Sobolev-type inequalities for a linear-plus-quadratic potential in three dimensions

(a) A particle in three dimensions has H = −∇² + V with V = 4r² + r/4 (ħ²/2m = 1). E₀ is its lowest energy. Bound E₀ from below by integrals over the classically allowed region.
(b) As in (a), with V = 4r² + r/2.
(c) As in (a), with V = 4r² + 9r.

Bounds are rounded outwards (lower ones down, upper ones up), and integrals are rounded up. Gaps and percentages come from the rounded numbers as printed.

(a) The ground state has no node, so work among radial states. Here ∇²ψ = ψ″ + 2ψ′/r, with weight r².

On the line, a well −v binds with energy at most κ², where κ^(2p − 1) = Cₚ∫vᵖ, C₁ = 1/2, C₂ = 3/16 and C₃ = 5/36 (Keller's sharp form of Sobolev's inequality). In the variable ln r, H ≥ μ says that the well r²(μ − V) binds with κ ≤ 1/2. V increases, so for μ = V(R) it is enough that Cₚ∫r^(2p − 1)(μ − V)ᵖ dr over (0, R) is at most (1/2)^(2p − 1).

With r = Rs, μ − V = a(1 − s²) + b(1 − s), where a = 4R² and b = R/4. Let Iₚ = ∫r^(2p − 1)(μ − V)ᵖ over (0, R).

I₁ = R²(a/4 + b/6) = R⁴ + R³/24. At R = 0.98, with each term rounded up, that is at most 0.9224 + 0.0393 = 0.9617, within the allowed 1, so E₀ ≥ 4·0.98² + (1/4)·0.98 = 20433/5000 > 4.086.

I₂ = R⁴(a²/24 + 11ab/210 + b²/60) = 2R⁸/3 + 11R⁷/210 + R⁶/960. At R = 0.99, with each term rounded up, that is at most 0.6152 + 0.0489 + 0.001 = 0.6651, within the allowed 2/3, so E₀ ≥ 4·0.99² + (1/4)·0.99 = 41679/10000 > 4.167.

I₃ = R⁶(a³/120 + 71a²b/4620 + ab²/105 + b³/504) = 8R¹²/15 + 71R¹¹/1155 + R¹⁰/420 + R⁹/32256. At R = 0.9, with each term rounded up, that is at most 0.1507 + 0.0193 + 0.0009 + 0.0001 = 0.171, within the allowed 9/40, so E₀ ≥ 4·0.9² + (1/4)·0.9 = 693/200 = 3.465.

Upper bound. The mean energy of any trial state is at least E₀. The state ψ = e^(−a²r²/2) has ⟨rⁿ⁺²⟩/⟨rⁿ⟩ = (n + 3)/(2a²) and ⟨r⟩ = 2/(√π·a), and kinetic energy 3a²/2. So ⟨H⟩ = 3a²/2 + 6/a² + 1/(2√π·a), which has a minimum near a = 1.43, and a = 7/5 gives E₀ ≤ 147/50 + 150/49 + 5/(14√π) < 6.203.

So 4.167 ≤ E₀ ≤ 6.203, a gap of 33% of the zero-point energy. Numerically (uncertified) E₀ ≈ 6.1986. On the same scale the lower bounds 4.086, 4.167 and 3.465 miss it by 34%, 33% and 44%, and the upper by 0.071%.

(b) With r = Rs, μ − V = a(1 − s²) + b(1 − s), where a = 4R² and b = R/2.

I₁ = R²(a/4 + b/6) = R⁴ + R³/12. At R = 0.95, with each term rounded up, that is at most 0.8146 + 0.0715 = 0.8861, within the allowed 1, so E₀ ≥ 4·0.95² + (1/2)·0.95 = 817/200 > 4.08.

I₂ = R⁴(a²/24 + 11ab/210 + b²/60) = 2R⁸/3 + 11R⁷/105 + R⁶/240. At R = 0.95, with each term rounded up, that is at most 0.4423 + 0.0732 + 0.0031 = 0.5186, within the allowed 2/3, so E₀ ≥ 4·0.95² + (1/2)·0.95 = 817/200 > 4.08.

I₃ = R⁶(a³/120 + 71a²b/4620 + ab²/105 + b³/504) = 8R¹²/15 + 142R¹¹/1155 + R¹⁰/105 + R⁹/4032. At R = 0.9, with each term rounded up, that is at most 0.1507 + 0.0386 + 0.0034 + 0.0001 = 0.1928, within the allowed 9/40, so E₀ ≥ 4·0.9² + (1/2)·0.9 = 369/100 = 3.69.

Upper bound. The state ψ = e^(−a²r²/2) has ⟨rⁿ⁺²⟩/⟨rⁿ⟩ = (n + 3)/(2a²) and ⟨r⟩ = 2/(√π·a), and kinetic energy 3a²/2. So ⟨H⟩ = 3a²/2 + 6/a² + 1/(√π·a), which has a minimum near a = 1.44, and a = 3/2 gives E₀ ≤ 27/8 + 8/3 + 2/(3√π) = 145/24 + 2/(3√π) < 6.42.

So 4.08 ≤ E₀ ≤ 6.42, a gap of 37% of the zero-point energy. Numerically (uncertified) E₀ ≈ 6.396. On the same scale the lower bounds 4.08, 4.08 and 3.69 miss it by 36%, 36% and 42%, and the upper by 0.38%.

(c) With r = Rs, μ − V = a(1 − s²) + b(1 − s), where a = 4R² and b = 9R.

I₁ = R²(a/4 + b/6) = R⁴ + 3R³/2. At R = 0.75, with each term rounded up, that is at most 0.3165 + 0.6329 = 0.9494, within the allowed 1, so E₀ ≥ 4·0.75² + 9·0.75 = 9.

I₂ = R⁴(a²/24 + 11ab/210 + b²/60) = 2R⁸/3 + 66R⁷/35 + 27R⁶/20. At R = 0.75, with each term rounded up, that is at most 0.0668 + 0.2518 + 0.2403 = 0.5589, within the allowed 2/3, so E₀ ≥ 4·0.75² + 9·0.75 = 9.

I₃ = R⁶(a³/120 + 71a²b/4620 + ab²/105 + b³/504) = 8R¹²/15 + 852R¹¹/385 + 108R¹⁰/35 + 81R⁹/56. At R = 0.7, with each term rounded up, that is at most 0.0074 + 0.0438 + 0.0872 + 0.0584 = 0.1968, within the allowed 9/40, so E₀ ≥ 4·0.7² + 9·0.7 = 413/50 = 8.26.

Upper bound. The state ψ = e^(−a²r²/2) has ⟨rⁿ⁺²⟩/⟨rⁿ⟩ = (n + 3)/(2a²) and ⟨r⟩ = 2/(√π·a), and kinetic energy 3a²/2. So ⟨H⟩ = 3a²/2 + 6/a² + 18/(√π·a), which has a minimum near a = 1.78, and a = 7/4 gives E₀ ≤ 147/32 + 96/49 + 72/(7√π) < 12.357.

So 9.000 ≤ E₀ ≤ 12.357, a gap of 27% of the zero-point energy. Numerically (uncertified) E₀ ≈ 12.3378. On the same scale the lower bounds 9.000, 9.000 and 8.260 miss it by 27%, 27% and 33%, and the upper by 0.16%.